Is there a gap in a qutrit chain with the move 02 ↔ 11?

Each site of an infinite chain has the states |0⟩, |1⟩, |2⟩, and H = Σhᵢ, where hᵢ acts on 2 consecutive sites as P₁ + P₂, with orthogonal projectors on
P₁: 3|02⟩ − 2|11⟩
P₂: the span of |12⟩, |22⟩
Bound Δ, the infimum of the positive spectrum over all finite defects and domain walls between zero-energy states.

All bounds are rounded outwards (lower ones down, upper ones up). The percentage width comes from the printed bounds.

The moves conserve the count N(1) + 2N(2). Up to period 3, the repeating patterns on which no term acts are 0, 01 and 001.

Upper bounds. H maps a finite defect in such patterns only to other shapes and positions of it, and any positive level among these is at least Δ. A search of thousands of defects for low levels gave these examples:
- …000 21 000…, …000 111 000… and …000 102 000… form a closed class, which stays in place. On it 13H = [[9,−6,0], [−6,8,−6], [0,−6,9]]. Here there is 1 zero mode, and the next level is 9/13.
- …000 202 000…, …000 211 000…, …000 1102 000…, …000 1111 000… and …000 1021 000… form a closed class, which stays in place. On it 13H = [[18,−6,−6,0,0], [−6,13,0,−6,0], [−6,0,13,−6,0], [0,−6,−6,12,−6], [0,0,0,−6,9]]. Here there is 1 zero mode, and the next level is at most 0.6163, a root of 2197x³ − 8788x² + 10569x − 3690.
- …000 2020202 000… belongs to a closed class of 34 shapes, which stays in place. Here there is 1 zero mode, and the next level is at most 0.5416.
- …000 20202021 000… reaches 55 shapes. Keeping 3, 10, 40, 55 of them, always adding the narrowest neighbour (widths up to 8, 8, 9, 9), and minimizing ⟨H²⟩/⟨H⟩, which ignores zero modes, gives Δ ≤ 2.26, 1.41, 0.674, 0.536.

On 3 sites, h₁+h₂ splits the strings on which it acts into connected classes:
002 011 (and 2 more with this spectrum): [[9,−6], [−6,4]]/13, eigenvalues 0, 1
012 (and 5 more with this spectrum): 1
021 102 111: [[9,0,−6], [0,9,−6], [−6,−6,8]]/13, eigenvalues 0, 9/13, 17/13
022 112: [[22,−6], [−6,17]]/13, eigenvalues 1, 2
122 (and 1 more with this spectrum): 2

A short certificate, checked exactly, is M = {h₁,h₂} + ΣᵢΣ_P aᵢ(P) Pᵢ ≥ 0, where h = ΣP:
projector | a₁, a₂ | 1 − Σa
P₁ | 4/13, 4/13 | 5/13
P₂ | 1/2, 3/26 | 5/13
The anticommutators have total weight 1 at distance 1, as in H², and farther terms commute and have products ≥ 0. So the translates of M add up to at most H² − (5/13)H, and Δ ≥ 5/13. On each class of connected states on which a term acts, M is
002 011 (and 2 more with this spectrum): [[36,−24], [−24,16]]/169, eigenvalues 0, 4/13
012 (and 1 more with this spectrum): 3/26
021 102 111: [[36,36,−48], [36,36,−48], [−48,−48,64]]/169, eigenvalues 0 (×2), 136/169
022 112: [[579,−360], [−360,279]]/338, eigenvalues 3/26, 63/26
120 (and 3 more with this spectrum): 1/2
122 (and 1 more with this spectrum): 34/13

Lower bounds. Let εₘ be the least nonzero level of m consecutive terms with open ends. Terms more than 1 apart commute, so their products are ≥ 0, and ‖h‖ ≤ 1. Squaring the block and adding its translates, as Knabe did, then gives Δ ≥ (mεₘ − 1)/(m − 1). Gosset and Mozgunov's weights j(m + 1 − j) on the terms give (28/27)(ε₆ − 3/28) at m = 6. More flexibly, a semidefinite program makes Σᵢⱼhᵢhⱼ/(m − |i − j|) − γΣhᵢ/m + Y⊗1 − 1⊗Y ≥ 0 on the block, where Y acts on the excited states of m − 1 terms, within each class of strings that they connect. Over all translates Y cancels and only distant products are missing, so H² ≥ γH and Δ ≥ γ.
m | largest matrix | εₘ ≥ | in the class of | Knabe | Gosset–Mozgunov | unknowns in Y | γ | seconds
2 | 3 | 9/13 | 021 | 5/13 | 5/13 | 3 | 0.384 | 0.03
3 | 5 | 0.6162 | 0202 | 0.4243 | 0.439 | 17 | 0.503 | 0.2
4 | 8 | 0.5817 | 02021 | 0.442 | 0.454 | 76 | 0.511 | 0.6
5 | 13 | 0.5621 | 020202 | 0.452 | 0.458 | 308 | 0.511 | 2
6 | 21 | 0.5497 | 0202021 | 0.459 | 0.458 | 1191 | 0.511 | 7
7 | 34 | 0.5415 | 02020202 | 0.465 | 0.458 | 4493 | 0.511 | 36

What mattered at m = 6. Each version of that inequality is limited by a worst block state (uncertified), whose products at distance 0, 1, … add up to about the best γ, in units of its energy. With Y = 0 it has 7, 18, 25, 25, 18, 7% of its energy on successive terms, whereas Y forces equal shares.
version | % of its energy in the leading parts of h | products by distance | γ
Y = 0 | P₁: 100 | 1.000, −0.555, 0.019, ≈0, ≈0, ≈0 | 0.464
no products beyond distance 1 | P₁: 100 | 1.000, −0.540 | 0.459
full | P₁: 100 | 1.000, −0.506, 0.018, ≈0, ≈0, ≈0 | 0.511

So 0.511 ≤ Δ ≤ 0.536, a width of 4.7% of the upper bound.